Two-electron density-matrix bounds for the nitromethane radical anion (CH₃NO₂⁻) with N–O at 2.6 Å, (7e, 6o)

The model geometry is Cs, with these bond lengths in Å: C–N 1.45; each N–O 1.29; C–H1, C–H2 1.10; C–H3 1.11. Angles: O1–N–C 114°, H3–C–N 111°, H1–C–N 110°. Dihedrals: H3–C–N–O1 −75°, H1–C–N–O1 45°, H2–C–N–O1 165°. From there N–O1 and N–O2 are set to 2.6 Å, the pieces moving rigidly. H is the Coulomb Hamiltonian of 7 electrons in the 6 natural orbitals of a ²A′ CASSCF/cc-pVDZ solution, with 13 inner orbitals (9 a′, 4 a″) kept full. This finite model is defined by its integrals in double precision, and its lower bounds say nothing about the continuum.

Orbitals (Cs labels; main atomic weights):
1 (a′): on N; N 2p 80%, O 2p 13%
2 (a″): σ(N–O); N 2p 61%, O 2p 36%
3 (a′): nonbonding; O 2p 94%
4 (a″): nonbonding; O 2p 100%
5 (a′): π*(N–O); O 2p 91%, N 2p 8%
6 (a″): σ*(N–O); O 2p 64%, N 2p 32%

The determinant Φ with occupations |221200⟩ and unpaired spins up lies at −242.8755 hartree. E is H's lowest doublet eigenvalue, in millihartree (mEh) from there, and −E will be called the correlation energy. How closely does each positivity condition bound E, and what does it forbid?

Energy bounds are rounded outwards (lower ones down, upper ones up). The gaps and percentages that follow come from the printed numbers, and are rounded down where marked ≥.

⟨H⟩ is linear in the one- and two-electron density matrices (the moments), so its minimum under conditions that every state obeys is a lower bound, here certified in interval arithmetic. The minimizing moments are called the optimum. With annihilators a, occupations n = a†a and their total N, ⟨B†B⟩ ≥ 0 for any linear combination B of monomials aa (D), a†a† (Q) or a†a (G). For aaa (T1) or a†aa (T2), the three-electron terms cancel in ⟨B†B + BB†⟩ ≥ 0. With S_z = S = 1/2, the sum rules are ⟨X(N↑ − 4)⟩ = ⟨X(N↓ − 3)⟩ = ⟨XS₊⟩ = 0 for X = 1 or a†a. They fix 6 ↑↑, 12 ↑↓ and 3 ↓↓ electron pairs, and 1, 6 and 3 hole pairs. The 498 distinct moments fill blocks of these sizes.
operators | A′ | A″
D, Q, ΔS_z = 0 | 18 | 18
D, Q, ΔS_z = ±1 | 6 | 9
G, ΔS_z = 0 | 36 | 36
G, ΔS_z = ±1 | 18 | 18
T1, ΔS_z = ±1/2 | 45 | 45
T1, ΔS_z = ±3/2 | 10 | 10
T2, ΔS_z = ±1/2 | 153 | 153
T2, ΔS_z = ±3/2 | 45 | 45

H couples Φ by V = 214 mEh to a function with occupations |221020⟩ that lies Δ = 107 above it, so those two alone reach about Δ/2 − √(V² + Δ²/4) = −167. Full CI (105 ²A′ functions) gives a state Ψ with the leading weights |221200⟩ 0.103, |221020⟩ 0.081, |222010⟩ 0.070, |120202⟩ 0.057, |220210⟩ 0.053, |212110⟩ 0.052 and occupations 1.638, 1.592, 1.016, 1.007, 0.979, 0.767. With such a weight, Φ may lie well above the Hartree–Fock determinant, which would make relative gaps look smaller. Another doublet lies only about 4.5 mEh higher, so an optimum may resemble a mixture of states more than Ψ. Ψ proves E ≤ −625.9 and is numerically exact, so a lower bound's gap to that is its own slack. Among cheaper upper bounds, CISD (44 functions) gives −507, CISDT (86 functions) gives −602 and CISDTQ (104 functions) gives −625.2, with excitations counted by orbital occupations.

In the ladder, Pauli caps each spin orbital at one electron. An eigenvalue is the least value of a condition's mean square over B with coefficients of norm 1, and the last column has those below −10⁻⁵ of the next two conditions, at each optimum.
conditions | E ≥ | gap | gap over −E | seconds | eigenvalues
D | −4456 | 3830.1 | 612% | 0.1 | Q −2.5, G −8.9
D+Pauli | −4406 | 3780.1 | 604% | 0.1 | Q −1.0, G −4.6
DQ | −1805 | 1179.1 | 188% | 0.2 | G −1.5, T1 −0.50
DG | −736.5 | 110.6 | 18% | 0.2 | Q −0.17, T1 −0.17
DQG | −687.2 | 61.3 | 9.8% | 0.2 | T1 −0.11, T2 −0.16
DQG+T1 | −681.7 | 55.8 | 8.9% | 0.4 | T2 −0.065
DQG+T2 | −677.8 | 51.9 | 8.3% | 1.8 | T1 −0.017
DQG+T1+T2 | −677.2 | 51.3 | 8.2% | 2.1 | –

D alone lets orbital 6 [σ*(N–O)] hold 2.24 electrons, and Pauli closes 1.3% of the D gap.

The D+Pauli optimum violates Q, for example on orbitals 3, 4 [nonbonding]. For B = a†₃↑a†₄↑, B†B = (1−n₃↑)(1−n₄↑) = 1 − n₃↑ − n₄↑ + n₃↑n₄↑ has the mean 0.074 in Ψ, but −0.947 in that optimum. In all, Q closes 69% of the D+Pauli gap. Imposing this inequality alone gains next to nothing. All of Q on these 2 orbitals gains next to nothing.

The DQ optimum violates G, for example on orbitals 3 [nonbonding] and 6 [σ*(N–O)]. For B = a†₃↓a₆↓, B†B = (1−n₃↓)n₆↓ = n₆↓ − n₃↓n₆↓ has the mean 0.256 in Ψ, but −0.390 in that optimum. In all, G closes 95% of the DQ gap. Imposing this inequality alone gains next to nothing. All of G on these 2 orbitals gains next to nothing.

The DG optimum violates Q, for example on orbital 1 [on N]. For B = a†₁↑a†₁↓, B†B = (1−n₁↑)(1−n₁↓) = 1 − n₁↑ − n₁↓ + n₁↑n₁↓ has the mean 0.019 in Ψ, but −0.056 in that optimum. In all, Q closes 45% of the DG gap. Imposing this inequality alone gives E ≥ −736.3, or 0.4% of the gain from Q.

The DQG optimum violates T1, for example on orbitals 2 [σ(N–O)], 3 [nonbonding], 5 [π*(N–O)] and 6 [σ*(N–O)]. Take B₁ = a₆↓a₅↓a₂↓ and B₂ = a₆↓a₃↓a₂↓ (braces are anticommutators).
rounded mean of | Ψ | DQG
{B₁†, B₁} = n₂↓n₅↓n₆↓ + (1−n₂↓)(1−n₅↓)(1−n₆↓) = 1 − n₂↓ − n₅↓ − n₆↓ + n₂↓n₅↓ + n₂↓n₆↓ + n₅↓n₆↓ | 0.078 | 0.015
{B₂†, B₂} = n₂↓n₃↓n₆↓ + (1−n₂↓)(1−n₃↓)(1−n₆↓) | 0.060 | 0.011
{B₁†, B₂} = [n₂↓n₆↓ − (1−n₂↓)(1−n₆↓)]a†₅↓a₃↓ = −(1 − n₂↓ − n₆↓)a†₅↓a₃↓ | −0.043 | −0.051
In the last column the cross term's size exceeds the Cauchy–Schwarz limit √(0.015×0.011) = 0.013. For B = B₁ + B₂, ⟨B†B + BB†⟩ = 0.015 + 0.011 − 2×0.051 = −0.076, against 0.052 in Ψ. In all, T1 closes 9.0% of the DQG gap. Imposing this 2×2 block alone gains next to nothing. All of T1 on these 4 orbitals gains next to nothing.

The DQG optimum violates T2, for example on orbitals 1 [on N], 3, 4 [nonbonding] and 5 [π*(N–O)]. Take B₁ = a†₄↑a₅↓a₃↓, B₂ = a†₅↑a₄↓a₁↓ and B₃ = a†₄↑a₅↓a₁↓, with {B₁†, B₂} = 0.
rounded mean of | Ψ | DQG
{B₁†, B₁} = n₃↓(1−n₄↑)n₅↓ + (1−n₃↓)n₄↑(1−n₅↓) = n₄↑ − n₃↓n₄↑ + n₃↓n₅↓ − n₄↑n₅↓ | 0.428 | 0.270
{B₂†, B₂} = n₁↓n₄↓(1−n₅↑) + (1−n₁↓)(1−n₄↓)n₅↑ | 0.280 | 0.160
{B₃†, B₃} = n₁↓(1−n₄↑)n₅↓ + (1−n₁↓)n₄↑(1−n₅↓) | 0.259 | 0.107
{B₁†, B₃} = [(1−n₄↑)n₅↓ − n₄↑(1−n₅↓)]a†₃↓a₁↓ = −(n₄↑ − n₅↓)a†₃↓a₁↓ | 0.015 | −0.139
{B₂†, B₃} = −[n₁↓ + (1−n₁↓)]a†₄↑a†₄↓a₅↓a₅↑ = −a†₄↑a†₄↓a₅↓a₅↑ | 0.209 | 0.126
For B = B₁ − B₂ + 2B₃, the last column gives ⟨B†B + BB†⟩ = 0.270 + 0.160 + 4×0.107 − 4×0.139 − 4×0.126 = −0.202, against 0.968 in Ψ. In all, T2 closes 15% of the DQG gap. Imposing this 3×3 block alone gains next to nothing. All of T2 on these 4 orbitals gives E ≥ −687.0, or 2.1% of the gain from T2.

T2 closes 8.1% of the DQG+T1 gap. Its eigenvalue −0.065 at that optimum belongs to B = 0.42 a†₂↑a₅↑a₂↓ + 0.27 a†₅↑a₁↓a₁↑ + 0.25 n₁↑a₁↓ − 0.23 n₅↑a₁↓ + 0.21 a†₁↑a₅↑a₁↓ + …

The optima's moments, here and above, are uncertified. In this selection, n with no arrow counts both spins, and S is an orbital's spin.
rounded mean of | Ψ | DQG+T1+T2 | DQG+T1 | DQG | DQ
n₁ | 1.638 | 1.344 | 1.346 | 1.360 | 1.453
n₂ | 1.592 | 1.480 | 1.520 | 1.540 | 1.406
n₃ | 1.016 | 1.142 | 1.151 | 1.190 | 1.018
n₄ | 1.007 | 1.124 | 1.129 | 1.104 | 1.000
n₅ | 0.979 | 1.033 | 1.008 | 1.004 | 1.029
n₆ | 0.767 | 0.877 | 0.846 | 0.801 | 1.093
a†₅↑a†₅↓a₄↓a₄↑ | −0.209 | −0.113 | −0.121 | −0.126 | 0.001
a†₄↑a†₄↓a₃↓a₃↑ | −0.135 | −0.089 | −0.077 | −0.084 | 0.006
a†₆↑a†₆↓a₃↓a₃↑ | −0.096 | −0.056 | −0.059 | −0.088 | −0.124
S₂·S₃ | −0.077 | −0.094 | −0.088 | −0.084 | −0.114
S₂·S₄ | −0.077 | −0.037 | −0.006 | 0.015 | 0.030

So −677.2 ≤ E ≤ −625.9. CISD provably holds at least 507/687.2 ≥ 73.7% of the correlation energy by DQG, and 507/677.2 ≥ 74.8% by DQG+T1+T2.